The 6hφ level of LiH³⁺ at R = 20 bohr

An electron in ℝ³ has H = −½Δ − 3/r_A − 1/r_B in atomic units, with A and B fixed 20 apart. In ξ = (r_A+r_B)/20 and η = (r_B−r_A)/20, 6hφ has axial angular momentum m = 3, no node in ξ and 2 nodes in η. We enclose the 6hφ eigenvalue E.

Bounds are rounded outwards (lower ones down, upper ones up). Gaps and percentages come from the printed numbers, unless stated otherwise.

At R = 0 the level is the 6h state of charge 4, at −2/9. 4fφ, 5gφ and 6hφ never cross, so at large R they end at −9/32 (n = 4 on A), −9/50 (n = 5 on A) and −1/8 (n = 6 on A), 6hφ with parabolic numbers n₁ = 0, n₂ = 2.

With E = −(1/200)p², 2r_Ar_B(H−E) splits into
X = −∂(ξ²−1)∂ + 9/(ξ²−1) + p²(ξ²−1) − 80ξ on ξ > 1 and Y = −∂(1−η²)∂ + 9/(1−η²) + p²(1−η²) − 40η on |η| < 1.
Let α be X's lowest eigenvalue, and β Y's third. Both grow with p, and they cancel at the p of 6hφ. So any p and λ with α ≥ λ ≥ −β prove E ≥ −(1/200)p², and the reverse inequalities prove the reverse.

For a lower bound take p = 6.1 and λ = −56.2, and put ν = 80/2p = 400/61 and x = 12.2(ξ−1). Expand in Laguerre functions, f = x^(3/2) e^(−x/2) Σ cₖLₖ⁽³⁾(x), whose squared norms go as the binomials C(k+3,3). X is the diagonal 24.4(k+2) − ν(ν−1) − 80, plus D†D with D = x d/dx + x/2 − 339/61, minus 54.9/(x+24.4). D†D is a sum of squares that link neighbouring k. The last term is −9/4 plus more squares, since f²x/(x+24.4) is the minimum of (f−d)² + xd²/24.4 over a second series d with coefficients dₖ. Dropping the squares that reach k ≥ 3 can only lower X + 56.2. It leaves a diagonal tail ≥ 59.5 and this form, exact in the proof and rounded here:
−13.69c₀² + 42.83c₁² + 351.1c₂² + (4.057c₀ + 4c₁)² + 4(3.057c₁ + 5c₂)² + 2.25(c₀ − d₀)² + 9(c₁ − d₁)² + 22.5(c₂ − d₂)² + 0.3689(d₀ − d₁)² + 1.844(d₁ − d₂)².
Gaussian elimination, here and below on the exact form, gives the pivots 2.62 (d₀), 3.09 (c₀), 11.1 (d₁), 15.1 (c₁), 23.9 (d₂), 213 (c₂). Each negative one counts an eigenvalue under λ, and with no negative pivot, α ≥ −56.2.

On series Σ (2l+1)uₗPₗ⁽³⁾(η) of associated Legendre functions, Y − 56.2 has the form Σ C(l+3,6)[(2l+1)(l²+l−96.2)uₗ² + 40(l+4)(uₗ−uₗ₊₁)² + 37.21(l+4)(l+5)(uₗ−uₗ₊₂)²/(2l+3)]. Dropping the squares that reach l ≥ 13 leaves a tail ≥ 85.8 and this symmetric 10×10 band matrix:
l | diagonal | to l+1 | to l+2 | pivot
3 | −77.87 | −280 | −231.5 | −77.9
4 | −575.7 | −2240 | −1705 | 431
5 | −625.1 | −10080 | −7213 | −4532
6 | 9120 | −33600 | −22921 | 56394
7 | 67257 | −92400 | −60674 | 77395
8 | 288162 | −221760 | −141147 | 159929
9 | 952045 | −480480 | −297978 | 353044
10 | 2.663×10⁶ | −960960 | −583000 | 976422
11 | 5.533×10⁶ | −1801800 | – | 2.70×10⁶
12 | 9.867×10⁶ | – | – | 6.72×10⁶
With 2 negative pivots, β ≥ 56.2 and E ≥ −(1/200)(6.1)² ≥ −0.1861.

For an upper bound keep every square, but set the coefficients with k ≥ 3 or l ≥ 13 to zero, which can only raise α and β. At p = 6.05, λ = −56.5 and ν = 800/121, X + 56.5 gives
−14.45c₀² + 38.99c₁² + 339.5c₂² + (4.112c₀ + 4c₁)² + 4(3.112c₁ + 5c₂)² + 10(2.112c₂)² + 2.25(c₀ − d₀)² + 9(c₁ − d₁)² + 22.5(c₂ − d₂)² + 0.3719(d₀ − d₁)² + 1.860(d₁ − d₂)² + 5.579d₂²,
which is about −42 at (d₀, c₀, d₁, c₁, d₂, c₂) = (20, 25, −3, −5, 0, 1), so α < −56.5. Y − 56.5 gives Σ C(l+3,6)[(2l+1)(l²+l−96.5)uₗ² + 40(l+4)(uₗ−uₗ₊₁)² + 36.6025(l+4)(l+5)(uₗ−uₗ₊₂)²/(2l+3)]:
l | diagonal | to l+1 | to l+2 | pivot
3 | −83.75 | −280 | −227.7 | −83.8
4 | −622.4 | −2240 | −1677 | 314
5 | −839.0 | −10080 | −7095 | −7189
6 | 8390 | −33600 | −22547 | 44416
7 | 65204 | −92400 | −59684 | 66550
8 | 283127 | −221760 | −138843 | 120074
9 | 940922 | −480480 | −293113 | 77517
10 | 2.640×10⁶ | −960960 | −573482 | −6.65×10⁶
11 | 6.563×10⁶ | −1801800 | – | 8.04×10⁶
12 | 1.487×10⁷ | – | – | 1.47×10⁷
With 3 negative pivots, β < 56.5 and E < −0.1830.

Keeping N Laguerre and L Legendre terms, and tuning p, gives these bounds on E. The spreads are the distances between the two bounds on α, and on β, at the true p.
N | L | α spread | β spread | lower | upper | gap/(−E) | time
0 | 0 | – | – | −0.772 | none | – | 6 ms
2 | 4 | 1 | 35 | −0.324 | −0.164 | 87% | 7 ms
2 | 6 | 1 | 9 | −0.216 | −0.179 | 20% | 6 ms
3 | 8 | 0.02 | 3 | −0.1920 | −0.1844 | 4.1% | 8 ms
3 | 10 | 0.02 | 0.06 | −0.18510 | −0.18490 | 0.11% | 9 ms
4 | 12 | 7×10⁻⁵ | 0.0005 | −0.1849255 | −0.1849240 | 0.00081% | 8 ms
5 | 14 | 9×10⁻¹⁰ | 2×10⁻⁶ | −0.1849241160 | −0.1849241099 | 3.3×10⁻⁶% | 8 ms
The first row, with no squares, solves 8p + 40/p − 1600/p² = 92.25. With long cuts but one whole group of squares omitted, the bound is −0.354 without p²(1−η²) (91% too low), −0.314 without 40(1−η) (70% too low), −0.215 without D†D (16% too low) and −0.1860 without the differences of the dₖ (0.58% too low).

Uncertified, the eigenfunctions of X and Y for 6hφ have ⟨ξ⟩ = 1.466, ⟨ξ²⟩ = 2.197, ⟨η⟩ = 0.147 and ⟨η²⟩ = 0.222. So ⟨1/r_A⟩ = (1/10)(1.466 + 0.147)/(2.197 − 0.222) = 0.0817, ⟨1/r_B⟩ = (1/10)(1.466 − 0.147)/(2.197 − 0.222) = 0.0668. Their unrounded values give ⟨−½Δ⟩ = 0.127 and, by the virial theorem, dE/dR = 0.0029.

Stretching LiH³⁺ in 6hφ, cuts that reach a gap of 0.01% before rounding give:
R | p | N | L | E
10 | 3.3 | 4 | 9 | [−0.21577, −0.21576]
20 | 6.1 | 4 | 11 | [−0.18494, −0.18492]
30 | 8.6 | 4 | 14 | [−0.16387, −0.16385]
50 | 14 | 3 | 18 | [−0.14718, −0.14716]
80 | 21 | 3 | 23 | [−0.13840, −0.13838]
150 | 39 | 3 | 32 | [−0.13193, −0.13192]